Projector identities for a valence-bond solid on an open chain of four sites

H is a sum over bonds i–j of polynomials in x = Sᵢ·Sⱼ (ħ = 1). Enclose its lowest eigenvalue E₀ for
  (a) spins 1/2, 1, 1, 1/2, with x on 1–2, 3–4; x² + 3x on 2–3
  (b) spins 3/2, 2, 2, 3/2, with 2x on 1–2, 3–4; x⁴ + 14x³ + 63x² + 89x on 2–3
  (c) spins 1, 2, 2, 1, with x on 1–2, 3–4; x³ + 14x² + 63x on 2–3
  (d) spins 1/2, 1, 1, 1/2, with x on 1–2, 3–4; x² + 4x on 2–3

Bounds are rounded outwards (lower ones down, upper ones up). Percentages come from the rounded numbers as printed.

(a) On a bond of total spin S, x = [S(S+1) − sᵢ(sᵢ+1) − sⱼ(sⱼ+1)]/2, which gives each term's whole spectrum:
bonds | S | x | term
1–2, 3–4 | 1/2, 3/2 | −1, 1/2 | −1, 1/2
2–3 | 0, 1, 2 | −2, −1, 1 | −2, −2, 4
The least values give E₀ ≥ 2·(−1) − 2 = −4.

Following Affleck, Kennedy, Lieb and Tasaki, split each spin s into 2s spins ½, put m singlets on each bond, and symmetrize each site. A bond then has S ≤ sᵢ + sⱼ − m. In the valence-bond state,
  1–2, 3–4: m = 1 and S ≤ 1/2, so x = −1 and the term is −1
  2–3: m = 1 and S ≤ 1, so (x + 2)(x + 1) = x² + 3x + 2 vanishes and the term is −2
This gives ⟨H⟩ = 2·(−1) − 2 = −4. The bounds meet, so E₀ = −4.

(b) The spectra are
bonds | S | x | term
1–2, 3–4 | 1/2, 3/2, 5/2, 7/2 | −9/2, −3, −1/2, 3 | −9, −6, −1, 6
2–3 | 0, 1, 2, 3, 4 | −6, −5, −3, 0, 4 | 6, 5, 3, 0, 2516
The least values give E₀ ≥ 2·(−9) = −18.

Expanding this state in coherent states shows that its ⟨x⟩ is (sᵢ + 1)(sⱼ + 1) times the mean of Ωᵢ·Ωⱼ for unit vectors with the weight Π(1 − Ωᵢ·Ωⱼ)ᵐ. On a bond in no loop, that mean is −m/(m + 2). In the valence-bond state,
  1–2, 3–4: m = 3 and S ≤ 1/2, so x = −9/2 and the term is −9
  2–3: m = 1 and S ≤ 3, so x(x + 6)(x + 5)(x + 3) = x⁴ + 14x³ + 63x² + 90x vanishes and the term is −x, with ⟨x⟩ = 3·3·(−1/3) = −3
This gives ⟨H⟩ = 2·(−9) + 3 = −15.

Hence −18 ≤ E₀ ≤ −15, a gap of 30% of the combined range of the leftover multiples of x (10). Numerically (uncertified) E₀ ≈ −15.7524, so the lower bound has 75% of the slack.

(c) The spectra are
bonds | S | x | term
1–2, 3–4 | 1, 2, 3 | −3, −1, 2 | −3, −1, 2
2–3 | 0, 1, 2, 3, 4 | −6, −5, −3, 0, 4 | −90, −90, −90, 0, 540
The least values give E₀ ≥ 2·(−3) − 90 = −96.

In the valence-bond state,
  1–2, 3–4: m = 2 and S ≤ 1, so x = −3 and the term is −3
  2–3: m = 2 and S ≤ 2, so (x + 6)(x + 5)(x + 3) = x³ + 14x² + 63x + 90 vanishes and the term is −90
This gives ⟨H⟩ = 2·(−3) − 90 = −96. The bounds meet, so E₀ = −96.

(d) The spectra are
bonds | S | x | term
1–2, 3–4 | 1/2, 3/2 | −1, 1/2 | −1, 1/2
2–3 | 0, 1, 2 | −2, −1, 1 | −4, −3, 5
The least values give E₀ ≥ 2·(−1) − 4 = −6.

In the valence-bond state,
  1–2, 3–4: m = 1 and S ≤ 1/2, so x = −1 and the term is −1
  2–3: m = 1 and S ≤ 1, so (x + 2)(x + 1) = x² + 3x + 2 vanishes and the term is −2 + x, with ⟨x⟩ = 2·2·(−1/3) = −4/3
This gives ⟨H⟩ = 2·(−1) − 10/3 = −16/3 ≤ −5.3333.

Hence −6 ≤ E₀ ≤ −5.3333, a gap of 22% of the combined range of the leftover multiples of x (3). Numerically E₀ ≈ −5.4142, so the lower bound has 88% of the slack.